The best shape of cluster for the t–J–V model on the square lattice at n = 1/2

Spin-½ electrons move on an infinite two-dimensional lattice, and the operators c are projected so that no site is doubly occupied. The bond vectors, in the lattice basis, are (1,0), (0,1). Each site has four bonds.

  H = Σ_bonds [−t T_ij + V n_i n_j + J(S_i·S_j − (1/4) n_i n_j)],

with T_ij = Σ_σ (c†_iσ c_jσ + h.c.), n_i = n_i↑ + n_i↓ and S_i the spin at i. Here t = 1, V = 0.5 and J = 1.5. There are n = 1/2 electrons per site, and e is the ground-state energy per site.

Which of these clusters of seven sites gives the highest lower bound on e? Sites are named by position, so 10 is the site at (1,0).
  (a) 01 02 03 10 11 13 21
  (b) 02 10 11 12 13 22 32
  (c) 01 02 10 11 21 22 31
  (d) 00 01 02 11 20 21 22
  (e) 00 01 02 10 11 21 22
  (f) 01 02 10 11 12 13 21
  (g) 00 01 02 10 11 12 20
  (h) 01 02 10 11 12 20 21
  (i) 00 01 02 10 11 12 21

Bounds are rounded outwards (lower ones down, upper ones up). Gaps come from the printed numbers.

Averaging a ground state over the lattice's symmetries keeps its energy and gives equivalent terms equal means. So if a cluster operator h has the same total coefficient, for each type of term, as one cell of H − μ Σ n_i, then e − 0.5μ = ⟨h⟩, which is at least the lowest level λ of h over all sectors of particle number and Sᶻ. Each bound has its own best μ, and a cluster's means refer to a mixture of the lowest states of h with the right density. A cell has two bonds, so with the sites numbered as listed, equal weights are:
cluster | bonds | shape | weight of a bond | of a site
(a) | 12 15 23 36 45 57 | tree | 1/3 | 1/7
(b) | 14 23 34 45 46 67 | tree | 1/3 | 1/7
(c) | 12 14 34 45 56 57 | tree | 1/3 | 1/7
(d) | 12 23 24 46 56 67 | tree | 1/3 | 1/7
(e) | 12 14 23 25 45 56 67 | 4-ring, three dangling sites | 2/7 | 1/7
(f) | 12 14 25 34 45 47 56 | 4-ring, three dangling sites | 2/7 | 1/7
(g) | 12 14 23 25 36 45 47 56 | two 4-rings, one dangling site | 1/4 | 1/7
(h) | 12 14 25 34 36 45 47 67 | two 4-rings | 1/4 | 1/7
(i) | 12 14 23 25 36 45 56 57 | two 4-rings, one dangling site | 1/4 | 1/7

Upper bounds come from trial states. Uncorrelated sites, filled at random, have energy 0.0625. A Fermi sea with one fixed spin direction on each site (hardly any net spin) gives e ≤ −0.6245. Separate strips holding 7/8 of the bonds, in matrix-product states of bond dimension 120, give e ≤ −0.9437. A gap is the distance from a lower bound to −0.9437, relative to the energy 0.0625 + 0.9437 = 1.0062 gained over the uncorrelated sites.

Each bound is at its best μ. N lists the particle numbers in one optimal mixture, with uncertified probabilities.
cluster | equal weights | optimized weights | gap | N | seconds
(a) | −1.5566 | −1.4840 | 54% | 3 (0.50), 4 (0.50) | 0.3
(b) | −1.4595 | −1.3337 | 39% | 3 (0.61), 4 (0.34), 6 (0.05) | 0.3
(c) | −1.5166 | −1.4069 | 46% | 3 (0.50), 4 (0.50) | 0.3
(d) | −1.5338 | −1.4567 | 51% | 3 (0.50), 4 (0.50) | 0.1
(e) | −1.4395 | −1.3567 | 41% | 3 (0.50), 4 (0.50) | 0.4
(f) | −1.3731 | −1.2953 | 35% | 3 (0.50), 4 (0.50) | 0.3
(g) | −1.3745 | −1.3118 | 37% | 3 (0.50), 4 (0.50) | 0.5
(h) | −1.4197 | −1.3311 | 39% | 3 (0.50), 4 (0.50) | 0.1
(i) | −1.3009 | −1.2518 | 31% | 3 (0.50), 4 (0.50) | 0.2

Cluster (i) is best either way. Reweighting helps (b) most, by 0.1258.

The weights of (a), at μ = −1.04, round to
  h = −0.51 T_12 − 0.67 T_15 − 0.22 T_23 − 0.03 T_36 − 0.57(T_45 + T_57)/2 + 0.89 S_1·S_2 + 1.01 S_1·S_5 + 0.43 S_2·S_3 − 0.02 S_3·S_6 + 0.69(S_4·S_5 + S_5·S_7)/2 − 0.06 n_1 n_2 + 0.03 n_1 n_5 − 0.01 n_3 n_6 + 0.29(n_4 n_5 + n_5 n_7)/2 + 0.47 n_1 + 0.35 n_2 + 0.11 n_3 − 0.12(n_4 + n_7)/2 + 0.23 n_5.
With 0, 1, 2, … electrons the lowest levels are about 0.00, −0.62, −0.932, −0.965, −0.963, −0.941, −0.72, −0.04. The proved minimum gives e ≥ −0.9649 − 1.04 × 0.5 = −1.4849. A separate certificate, not shown, has less rounded coefficients, and its own minimum over all particle numbers gives −1.4840.

The weights of (f), at μ = −0.52, round to
  h = −0.18 T_12 − 0.28 T_14 − 0.24 T_25 − 0.43(T_34 + T_47)/2 − 0.61 T_45 − 0.26 T_56 + 0.11 S_1·S_2 + 0.35 S_1·S_4 + 0.21 S_2·S_5 + 0.98(S_3·S_4 + S_4·S_7)/2 + 0.89 S_4·S_5 + 0.46 S_5·S_6 − 0.06 n_1 n_2 + 0.06 n_1 n_4 − 0.06 n_2 n_5 + 0.49(n_3 n_4 + n_4 n_7)/2 − 0.12 n_4 n_5 − 0.06 n_5 n_6 − 0.06 n_1 + 0.09 n_2 − 0.13(n_3 + n_7)/2 + 0.18 n_4 + 0.36 n_5 + 0.08 n_6.
The levels are about 0.00, −0.64, −1.026, −1.038, −1.036, −0.998, −0.84, −0.42. The proved minimum gives e ≥ −1.0378 − 0.52 × 0.5 = −1.2978. A separate certificate with less rounded coefficients gives −1.2953.

For (i), at μ = −0.46, h is the sum over rows of the coefficient times the average of the operators.
operators | equal share | mean at equal shares (uncertified) | optimized coefficient, rounded
T_ij, total −2:
  T_12, T_23 | 1/4 | 0.51 | −0.49
  T_14, T_36 | 1/4 | 0.74 | −0.32
  T_25 | 1/8 | 0.51 | −0.38
  T_45, T_56 | 1/4 | 0.39 | −0.57
  T_57 | 1/8 | 0.62 | −0.24
S_i·S_j, total 3:
  S_1·S_2, S_2·S_3 | 1/4 | −0.08 | 0.69
  S_1·S_4, S_3·S_6 | 1/4 | −0.09 | 0.25
  S_2·S_5 | 1/8 | −0.07 | 0.63
  S_4·S_5, S_5·S_6 | 1/4 | −0.10 | 0.97
  S_5·S_7 | 1/8 | −0.02 | 0.46
n_i n_j, total 0.25:
  n_1 n_2, n_2 n_3 | 1/4 | 0.18 | −0.08
  n_1 n_4, n_3 n_6 | 1/4 | 0.14 | −0.14
  n_2 n_5 | 1/8 | 0.21 | 0.11
  n_4 n_5, n_5 n_6 | 1/4 | 0.25 | 0.22
  n_5 n_7 | 1/8 | 0.11 | 0.14
n_i, total 0.46:
  n_1, n_3 | 2/7 | 0.50 | 0.25
  n_2 | 1/7 | 0.50 | 0.14
  n_4, n_6 | 2/7 | 0.54 | 0.02
  n_5 | 1/7 | 0.53 | 0.1
  n_7 | 1/7 | 0.40 | −0.05
The levels are about 0.00, −0.61, −1.008, −1.021, −1.023, −0.975, −0.78, −0.45. The proved minimum gives e ≥ −1.0232 − 0.46 × 0.5 = −1.2532. A separate certificate with less rounded coefficients gives −1.2518. Equal weights let ⟨T_14⟩ exceed ⟨T_45⟩ by 0.35, and the optimum brings both to about 0.52.

The gap 0.3081 of (i) splits among the terms of H by the difference of their uncertified means:
term | coefficient per site | mean in the bound | in the best trial state | part of the gap
T_ij | −2 | 0.52013 | 0.40510 | 0.230
S_i·S_j | 3 | −0.08655 | −0.06172 | 0.074
n_i n_j | 0.25 | 0.19249 | 0.20658 | 0.004

Two shapes can share H, each adding its own λ. Pairing (i) with (a), (b), (c), (d), (e), (f), (g) or (h) gains nothing at this precision.

Result: −1.2518 ≤ e ≤ −0.9437, a gap of 31%. The lower bound comes from the separate certificate for cluster (i). The best mean-field energy found, −0.6245, is too high by 0.3192 to 0.6273.

With J and V tripled, the optimized bounds become (a) −2.0677, (b) −1.8381, (c) −1.9478, (d) −2.0294, (e) −1.8959, (f) −1.7821, (g) −1.8444, (h) −1.8122 and (i) −1.7484, so the lead is unchanged.